A spin-4 Bose gas with collision energies 1, 4, 0, 5, 4: bounds for all particle numbers

N bosons of spin f = 4 share one spatial mode, so each has 9 states. With n_F the number of pairs of total spin F = 0, 2, 4, 6, 8,
H = n₀ + 4 n₂ + 5 n₆ + 4 n₈.
Bound the ground-state energy E_N for every N, and the energy per pair e = lim 2E_N/N².

Bounds are rounded outwards (lower ones down, upper ones up). Pair fractions are rounded to sum to 1.

The energy per pair is linear in the fractions x_F of pairs with each F, and any condensate bounds it from above. In one Zeeman state the x_F are squared Clebsch–Gordan coefficients, and the energies are about 4 for |4⟩, 4.467 for |3⟩, 2.996 for |2⟩, 3.493 for |1⟩ and 3.221 for |0⟩. The lowest has x = (0, 0, 45/143, 14/55, 28/65). Among all superpositions of two Zeeman states, the following have the two lowest interior minima. The state √p |4⟩ + √(1 − p) |−2⟩ has 4 p² + (2142/715) (1 − p)² + (1480/429) p(1 − p), which is at most 2.541 at p = 0.358. The state √p |2⟩ + √(1 − p) |−1⟩ has at most (2142/715) p² + 3.4929 (1 − p)² + 5.5047 p(1 − p), which is at most 2.936 at p = 0.753. Varying all 9 amplitudes gives e ≤ 2.522, with x ≈ (0, 0.0462, 0.4262, 0.2263, 0.3013).

For k = 1, …, 8, the rank-k multipole's square, N + 2 Σ R_k(F) n_F with the 6j symbol R_k(F) = 9{4 4 F; 4 4 k}, isn't negative. So G_k = Σ R_k(F) x_F ≥ −1/(N − 1), which tends to 0. Minimizing over the x_F under such conditions bounds e from below. Start from e ≥ 0 at x₄ = 1, and each time impose the violated one that gains most. Bounds come from the unrounded minima.
1. G₅ = (−572 x₀ + 247 x₂ − 166 x₄ + 241 x₆ + 16 x₈)/572 is −0.290 there. Imposing G₅ ≥ 0 gives e ≥ 1.607, at x₂ = 166/413 and x₄ = 247/413. In its place, G₁ (which was −0.50) would give 1.538, G₄ (which was −0.23) would give 0.189 and G₂ (which was −0.15) would give 0.129.
2. G₁ = (−20 x₀ − 17 x₂ − 10 x₄ + x₆ + 16 x₈)/20 is −0.641 there. Imposing G₁ ≥ 0 gives e ≥ 2.500, at x₄ = 64/143, x₆ = 16/55 and x₈ = 17/65. In its place, G₄ (which was −0.20) would give 2.021.
3. G₂ = (1540 x₀ + 883 x₂ − 230 x₄ − 791 x₆ + 784 x₈)/1540 is −0.0831 there. Imposing G₂ ≥ 0 gives e ≥ 2.521, at x₂ ≈ 0.046, x₄ ≈ 0.426, x₆ ≈ 0.226 and x₈ ≈ 0.302.
All 8 now hold. As Σ x_F = 1,
x₀ + 4 x₂ + 5 x₆ + 4 x₈ = 113572/45045 + (631/105) G₅ + (114/77) G₁ + (29/117) G₂ + (2603/455) x₀,
so for every N, (113572/45045) N(N − 1) − (348554/45045) N ≤ 2E_N ≤ 2.522 N(N − 1).

Before rounding, the two sides agree within 10⁻⁵, so no condensate beats the best one found by more than that, while the mean over all pair states is 154/45. Unrounded, the best condensate has G₁ ≈ 0, G₂ ≈ 0, G₃ ≈ 0.23, G₄ ≈ 0.0047, G₅ ≈ 0, G₆ ≈ 0.18, G₇ ≈ 0.19, G₈ ≈ 0.067.

At finite N, the bounds on E_N are:
N | ≥ (same certificate) | ≥ (linear program at this N) | ≤ (diagonalization) | ≤ (condensate)
6 | 14.6 | 15.2 | 23.1 | 37.9
8 | 39.6 | 40.3 | 53.7 | 70.7
9 | 55.9 | 56.6 | 69.1 | 90.8
12 | 119.9 | 120.6 | 138.0 | 166.5
16 | 240.6 | 240.8 | 267.9 | 302.7